Stretching zero-point energy of singlet HSiF

Consider the 2 bonds of singlet HSiF, leaving out all other motion: 1 is Si–F (1.620 Å, a = 1.91 Å⁻¹); 2 is Si–H (1.538 Å, a = 1.5 Å⁻¹). With Δrᵢ a bond's extension and aᵢ its Morse parameter, let xᵢ = aᵢΔrᵢ ∈ ℝ, pᵢ = −i∂/∂xᵢ and yᵢ = 1 − exp(−xᵢ). Wilson's kinetic matrix and B3LYP/def2-TZVPP force constants, rounded and without couplings under 0.4%, give symmetric matrices g and f. In cm⁻¹, H = p·gp + y·fy, with

p·gp = 5.44p₁² + 39p₂² − 0.39p₁p₂,
y·fy = 32400y₁² + 24600y₂² + 2200y₁y₂.

Bound its lowest eigenvalue E. All claims are about this model, not about experiment.

Bounds, including any figure marked "at least" or "at most", are rounded outwards (lower ones down, upper ones up); within lower bounds, ε and d·η/2 are rounded up, and the bonds' energies down, while the full N is shrunk slightly. The percentages below come from the printed numbers.

Uncoupled, each bond would be a Morse oscillator with energy √(gᵢᵢfᵢᵢ) − gᵢᵢ/4, in all 418.4685 + 969.7397 = 1388.2082. Since |2gᵢⱼpᵢpⱼ| ≤ ε(gᵢᵢpᵢ² + gⱼⱼpⱼ²) for ε = |gᵢⱼ|/√(gᵢᵢgⱼⱼ), and likewise for f, paying for the cross terms leaves the shares (0.986, 0.986) of the gᵢᵢ and (0.961, 0.961) of the fᵢᵢ. So E ≥ 407.32 + 943.84 = 1351.16, and with one quantum in bond 1 the next level is at least 2157.77.

Completing a square with any vector field F(x) gives p·gp ≥ div F − F·g⁻¹F. Take F = N(y − η) for a matrix N with diagonal d, so that div F = Σdᵢ(1 − yᵢ), and put η = f⁻¹d/2. What remains is a quadratic form, and

E ≥ tr N − d·η/2 whenever f − Nᵀg⁻¹N ⪰ 0.

For N = diag(411.5, 970.9) that matrix has the pivots 1270, 1.55, and E ≥ 1382.4 − 10.63. The choice N = √(gf) makes the matrix vanish. Its trace is half the sum of the harmonic frequencies 839.0, 1958.8, which before their rounding is at least 1398.9153. It has d = (419.55, 979.37) and η = (0.00581, 0.0196), whose unrounded values give d·η/2 ≤ 10.8387. A rounded version that passes the test exactly is N = [419.54, 0.85; 26.15, 979.36], which gives 1388.061.

From above, take the product of exp(−bᵢ(1 − mᵢ)xᵢ + bᵢyᵢ), with b = (77.17, 25.12) and means ⟨y⟩ = m = (0.00581, 0.0196). Its energy is 688.922 (kinetic) + 688.759 (variances) + 10.795 (m·fm). Ritz's method multiplies it by polynomials in y. Each distance below is to the best opposite bound, 1388.078181 or 1388.078183, relative to the anharmonic correction 10.8387.

method | bound | distance | time
N diagonal | ≥ 1371.77 | 150% | 20 ms
N full (4 entries) | ≥ 1388.0766 | 0.015% | 2 ms
degree 0 (1 function) | ≤ 1388.48 | 3.7% | 20 ms
degree 2 (6 functions) | ≤ 1388.0834 | 0.048% | 10 ms
degree 4 (15 functions) | ≤ 1388.078193 | 0.00011% | 10 ms
degree 6 (28 functions) | ≤ 1388.078183 | 1.8×10⁻⁵% | 10 ms

Temple's inequality, with the variance 0.0006121 at degree 6 and the next level's bound 2157.77, gives E ≥ 1388.078181. That beats the full N. So 1388.078181 ≤ E ≤ 1388.078183 for singlet HSiF, and the uncoupled value is too high by at least 0.13.

Relative to the diagonal, bonds 1 and 2 are coupled by −0.013 in g and 0.039 in f, and their y's have correlation −0.024 in the Ritz state. Ignoring it costs at most 17 from below (N diagonal) and at most 0.41 from above (a product).

For other masses, recalculate the full N, and the Ritz value at degree 6 with b and m adapted to the new g. A deuteron on bond 2 makes g₂₂ = 20.2 and 1118.1066 ≤ E ≤ 1118.1082.

Gaps and ratios use the printed bounds unless stated. Intermediate decimals and uncertified values are each rounded from full precision. The final lower bound is from Temple's inequality. The rounded N that is printed proves less.